Two-sided bounds on the ionization energies of HgH₂

HgH₂ is linear, in the order H–Hg–H along z. It has Hg–H = 1.66 Å. Ĥ is the Coulomb Hamiltonian of 4 electrons (18 more are frozen) in 18 orbitals: 3σg² 2σu² of Hartree–Fock (RHF) in def2-TZVP (whose core potential replaces a further 60 electrons, not counted in the labels), and the span of their 16 most occupied MP2 natural virtuals. Its rounded integrals define a finite-basis problem, not the continuum one. Energies are in eV, with totals counted from E(RHF) = −153.650 Eh. The lowest Fock levels are 3σg −12.56, 2σu −10.79, 2πu 6.47, 4σg 6.54, 5σg 11.25 and 3σu 11.48. Percentages are uncertified weights of vectors in excitations i → a of the RHF determinant (only the largest are listed).

ψ is the lowest of 1361 ¹Ag states (in D₂h). Bound the vertical ionization energies I₁ ≤ I₂ ≤ …, counted within each symmetry, to ²B₁u and ²Ag states of HgH₂⁺ in the same orbitals, with trial spaces of up to n + 1 holes and n particles (1h, 2h1p, …) and sharp floors under higher levels. Bounds are rounded outwards. Widths are taken from the printed bounds; other table entries, intermediate steps and diagnostics use unrounded values.

As exceptions, the intervals for I + ε and comparisons between bounds come from the printed numbers. In the tables, the Ritz value θ₁ is an upper bound, and so is rounded up.

A converged Temple bound fixes ψ's energy at −1.3100. Counted from there, Ritz values θ_j are upper bounds on I_j. Let W be the Gram matrix of their residuals, with W₁₁ = σ₁². Let β_m be level m + 1, rounded down after an untimed diagonalization and proved by a Cholesky factorization, so that I_(m+1) ≥ β_m. If θ_m < β_m, the eigenvalues of the m×m matrix θ_j δ_jk − W_jk/√((β_m − θ_j)(β_m − θ_k)) are lower bounds on I₁ to I_m (Lehmann; Temple for m = 1).

²B₁u has 325 states, beginning with 93% 2σu hole, 91% 3σg 2σu → 4σg, 82% 3σg 2σu → 4σg and 53% 2σu² → 3σu, and β₁ = 22.04, β₂ = 24.19 and β₃ = 27.74. The bare 2σu hole has θ = 10.786 + 1.310, and 40% of its variance is from 2h1p terms; its largest part is 16% 3σg² 2σu → 2πu². At 3h2p, θ₁ = 10.773, θ₂ = 22.208, W₁₁ = 1.233, W₂₂ = 7.983 and |W₁₂| = 1.420. Temple gives I₁ ≥ 10.773 − 1.233/(22.04 − 10.773) ≈ 10.66. For m = 2 the diagonal is 10.773 − 1.233/13.417 = 10.68 and 22.208 − 7.983/1.982 = 18.18, and the coupling 1.420/√(13.417×1.982) = 0.275, so I₁ ≥ 10.67 and I₂ ≥ 18.19.
space | size | ms | θ₁ | σ₁ | I₁ ≥ (m = 1) | I₁ ≥ (m = 2) | I₁ ≥ (m = 3) | I₂ without β₁
1h | 1 | 0.4 | 12.10 | 6.06 | 8.40 | – | – | –
2h1p | 17 | 0.6 | 11.25 | 4.49 | 9.38 | −9.25 | 8.27 | [10.31, 23.18]
3h2p | 113 | 1 | 10.773 | 1.11 | 10.663 | 10.670 | 10.691 | [19.63, 22.21]
At 3h2p, m = 3 is 1.3 times as tight as Temple. At 2h1p, m = 2 is 11 times looser than Temple.

²Ag has 325 states, beginning with 93% 3σg hole, 66% 2σu² → 4σg, 58% 3σg² → 4σg and 38% 3σg 2σu → 3σu, and β₁ = 21.37, β₂ = 24.56 and β₃ = 28.03. The bare 3σg hole has θ = 12.561 + 1.310, and 23% of its variance is from 2h1p terms; its largest part is 8.4% 3σg 2σu² → 4σg². At 2h1p, Temple gives I₁ ≥ 13.109 − 6.033²/(21.37 − 13.109) ≈ 8.70.
space | size | ms | θ₁ | σ₁ | I₁ ≥ (m = 1) | I₁ ≥ (m = 2) | I₁ ≥ (m = 3)
1h | 1 | 0.4 | 13.88 | 7.19 | 6.97 | – | –
2h1p | 17 | 0.5 | 13.11 | 6.03 | 8.70 | 8.96 | 7.18
3h2p | 113 | 1 | 12.405 | 1.01 | 12.290 | 12.320 | 12.328
At 3h2p, m = 3 is 1.5 times as tight as Temple.

The best bounds, including those from β, compare with Koopmans' theorem (ε is the Fock level, as rounded) as follows, for the distinct tabulated levels enclosed to within 2 eV:
state | largest part | I | width/I | Koopmans' −ε | I + ε
1 ²B₁u | 93% 2σu hole | [10.691, 10.773] | 0.76% | 10.79 | [−0.099, −0.017]
1 ²Ag | 93% 3σg hole | [12.328, 12.405] | 0.62% | 12.56 | [−0.232, −0.155]
2 ²B₁u | 91% 3σg 2σu → 4σg | [22.04, 22.21] | 0.77% | – | –